Casimir bounds for Fe₇Cu₄ as a strip of 9 edge-sharing triangles

Sites 1, 2, 10, 11 are Cu²⁺ (s = 1/2); sites 3…9 are Fe³⁺ (s = 5/2). H = Σ J Sᵢ·Sⱼ over 19 bonds (model values, cm⁻¹):
J = 40 on 1–2, 10–11
J = 30 on 3–5, 4–6, 5–7, 6–8, 7–9
J = 20 on 1–3, 2–3, 2–4, 8–10, 9–10, 9–11
J = 10 on 3–4, 4–5, 5–6, 6–7, 7–8, 8–9
Bound E₀, the lowest of its 4,478,976 energies, by splitting H into solvable pieces.

Bounds, including those in the coupled state's steps, are rounded outwards (lower ones down, upper ones up). Gaps, the slack and its shares come from the printed numbers.

If H is a sum of pieces, E₀ is at least the sum of their lowest eigenvalues. S(A) sums the spins on the sites A, so S(A)² = Σ s(s+1) + 2Σ Sᵢ·Sⱼ. Two such spins of sizes a and b, coupled to c (written a ⊗ b → c), have S(A)·S(B) = [c(c+1) − a(a+1) − b(b+1)]/2. Images are under (1 11)(2 10)(3 9)(4 8)(5 7).

Minimizing each bond, E₀ ≥ −2×40×(1/2)×(1/2 + 1) − 6×20×(1/2)×(5/2 + 1) − 6×10×(5/2)×(5/2 + 1) − 5×30×(5/2)×(5/2 + 1) = −2107.5. That would need S₅·S(3,4,6,7) = −4×8.75 = −35, below its minimum −27.5.

A star is a site with some of its neighbours. A linear program shares the couplings among stars:
  20 S₂·S(1,3,4) ≥ −20×(1/2)×(11/2 + 1) = −65; likewise S₁₀·S(8,9,11)
  5 S₅·S(3,4,7) ≥ −5×(5/2)×(15/2 + 1) = −106.25; likewise S₇·S(5,8,9)
  10 S₅·S(3,6,7) ≥ −10×(5/2)×(15/2 + 1) = −212.5; likewise S₇·S(5,6,9)
  20 S₁·S(2,3) ≥ −20×(1/2)×(3 + 1) = −40; likewise S₁₁·S(9,10)
  10 S₃·S(4,5) ≥ −10×(5/2)×(5 + 1) = −150; likewise S₉·S(7,8)
  5 S₅·S(3,4) ≥ −5×(5/2)×(5 + 1) = −75; likewise S₇·S(8,9)
  30 S₆·S(4,8) ≥ −30×(5/2)×(5 + 1) = −450
Pairs in several pieces get their full J: 2×20 = 40 on 1–2; 2×10 + 2×5 = 30 on 3–5, 5–7; 2×5 = 10 on 4–5 (and pairs equivalent by symmetry). So E₀ ≥ −2×65 − 2×106.25 − 2×212.5 − 2×40 − 2×150 − 2×75 − 450 = −1747.5. No weights do better: ⟨Sᵢ·Sⱼ⟩ = −0.75 on 1–2, 10–11; −1.25 on 1–3, 2–3, 2–4, 8–10, 9–10, 9–11; −6.25 on 3–4, 4–5, 5–6, 5–7, 6–7, 7–8, 8–9; −8.75 on 3–5, 7–9; −7.5 on 4–6, 6–8 obeys all such inequalities at this energy. But it makes S(3,4,5)² = 26.25 + 2×(−2×6.25 − 8.75) = −16.25, below its minimum 0.75.

Adding triangles:
  10 S(1,2,3)² ≥ 10×(3/2)×(5/2) = 37.5; likewise S(9,10,11)²
  20 S₂·S(1,4) ≥ −20×(1/2)×(3 + 1) = −40; likewise S₁₀·S(8,11)
  5 S(3,4,5)² ≥ 5×(1/2)×(3/2) = 3.75; likewise S(7,8,9)²
  10 S₅·S(3,7) ≥ −10×(5/2)×(5 + 1) = −150; likewise S₇·S(5,9)
  5 S(5,6,7)² ≥ 5×(1/2)×(3/2) = 3.75
  30 S₆·S(4,8) ≥ −30×(5/2)×(5 + 1) = −450
  10 S₃·S₅ ≥ −10×(5/2)×(5/2 + 1) = −87.5; likewise S₇·S₉
Pairs in several pieces get their full J: 2×20 = 40 on 1–2; 3×10 = 30 on 3–5, 5–7 (and pairs equivalent by symmetry). Subtract the squares' s(s+1) terms, 40×0.75 + 65×8.75 = 598.75. So E₀ ≥ 2×37.5 − 2×40 + 2×3.75 − 2×150 + 3.75 − 450 − 2×87.5 − 598.75 = −1517.5. Bicliques such as S(1,4)·S(2,3) gain nothing.

Any state's mean energy bounds E₀ from above. A collinear state with 3, 4, 7, 8, 11 down frustrates 1–2, 3–4, 5–6, 7–8, 9–10 and gives −5×187.5 − 3×62.5 − 5×25 − 10 + 10 + 25 + 3×62.5 = −1037.5. In a coupled state Sᵢ acts as gᵢS(A) (projection theorem), with g = 1 at first. Joining A to B adds the energy K times the product S(A)·S(B), where K = Σ J gᵢgⱼ over the bonds between them:
  Align S(4,8) to 5: g = 1/2.
  S₁ with S₃, 1/2 ⊗ 5/2 → 2: product (6 − 0.75 − 8.75)/2 = −1.75, K = 20, energy −35; g scales by (0.75 − 1.75)/6 = −1/6 and 7/6.
  S(1,3) with S₇, 2 ⊗ 5/2 → 9/2: product (24.75 − 6 − 8.75)/2 = 5, K = 0, energy 0; g scales by (6 + 5)/24.75 = 4/9 and 5/9.
  S(1,3,7) with S₅, 9/2 ⊗ 5/2 → 2: product (6 − 24.75 − 8.75)/2 = −13.75, K = 30×(14/27) + 30×(5/9) = 290/9, energy −7975/18; g scales by (24.75 − 13.75)/6 = 11/6 and −5/6.
  S(4,8) with S₆, 5 ⊗ 5/2 → 5/2: product (8.75 − 30 − 8.75)/2 = −15, K = 2×30×(1/2) = 30, energy −450; g scales by (30 − 15)/8.75 = 12/7 and −5/7.
  S(1,3,5,7) with S₉, 2 ⊗ 5/2 → 1/2: product (0.75 − 6 − 8.75)/2 = −7, K = 30×(55/54) = 275/9, energy −1925/9; g scales by (6 − 7)/0.75 = −4/3 and 7/3.
  S₂ with S(4,6,8), 1/2 ⊗ 5/2 → 2: product (6 − 0.75 − 8.75)/2 = −1.75, K = 20×(6/7) = 120/7, energy −30; g scales by (0.75 − 1.75)/6 = −1/6 and 7/6.
  S(2,4,6,8) with S₁₁, 2 ⊗ 1/2 → 5/2: product (8.75 − 6 − 0.75)/2 = 1, K = 0, energy 0; g scales by (6 + 1)/8.75 = 4/5 and 1/5.
  S(1,3,5,7,9) with S(2,4,6,8,11), 1/2 ⊗ 5/2 → 2: product (6 − 0.75 − 8.75)/2 = −1.75, K = 14540/729, energy < −34.9; g scales by (0.75 − 1.75)/6 = −1/6 and 7/6.
  S(1…9,11) with S₁₀, 2 ⊗ 1/2 → 3/2: product (3.75 − 6 − 0.75)/2 = −1.5, K = 20×(14/15) + 20×(−7/18) + 40×(7/30) = 182/9, energy −91/3.
So E₀ ≤ −35 − 7975/18 − 450 − 1925/9 − 30 − 34.9 − 91/3 < −1237.1, with S = 3/2.

method | certified E₀ | relative gap to −1282.8
19 bonds | ≥ −2107.5 | 64%
+ 87 stars | ≥ −1747.5 | 36%
+ 9 triangles | ≥ −1517.5 | 18%
+ 8 bicliques | ≥ −1517.5 | 18%
+ mixtures of S(A)², S(B)², S(A)·S(B) on pairs, ≤ 6 connected sites, stars or bicliques (0.3 s) | ≥ −1366.1 | 6.5%
SDP, ⟨O†O⟩ ≥ 0 for O linear in the spins (30 moments, <0.1 s) | ≥ −1569.9 | 22%
SDP, O quadratic (712 moments, 0.6 s) | ≥ −1292.5 | 0.76%
collinear | ≤ −1037.5 | 19%
coupled | ≤ −1237.1 | 3.6%
matrix-product state (80 multiplets kept, S = 3/2, 2 s) | ≤ −1282.8 | 0

Uncertified ⟨Sᵢ·Sⱼ⟩, averaged over images, in the matrix-product state (coupled state in brackets): −0.11 (−0.15) on 1–2, −1.48 (−1.28) on 1–3, −0.37 (0.14) on 2–3, −1.43 (−1.45) on 2–4, −1.41 (−0.75) on 3–4, −7.63 (−7.13) on 3–5, 0.27 (0.17) on 4–5, −7.42 (−7.50) on 4–6, −0.69 (−0.14) on 5–6, −6.79 (−7.64) on 5–7. The last split's slack, −1282.8 + 1517.5 = 234.7, divides among its pieces by how far their means in that state (from unrounded correlations) exceed their minima:
piece | mean | minimum | share with images
5 S(3,4,5)² | 43.5 | 3.75 | 34%
10 S(1,2,3)² | 63.5 | 37.5 | 22%
5 S(5,6,7)² | 50 | 3.75 | 20%
10 S₃·S₅ | −76.3 | −87.5 | 10%
20 S₂·S(1,4) | −30.6 | −40 | 8%
10 S₅·S(3,7) | −144.2 | −150 | 5%
30 S₆·S(4,8) | −445.3 | −450 | 2%
Rounding makes the shares total 101%.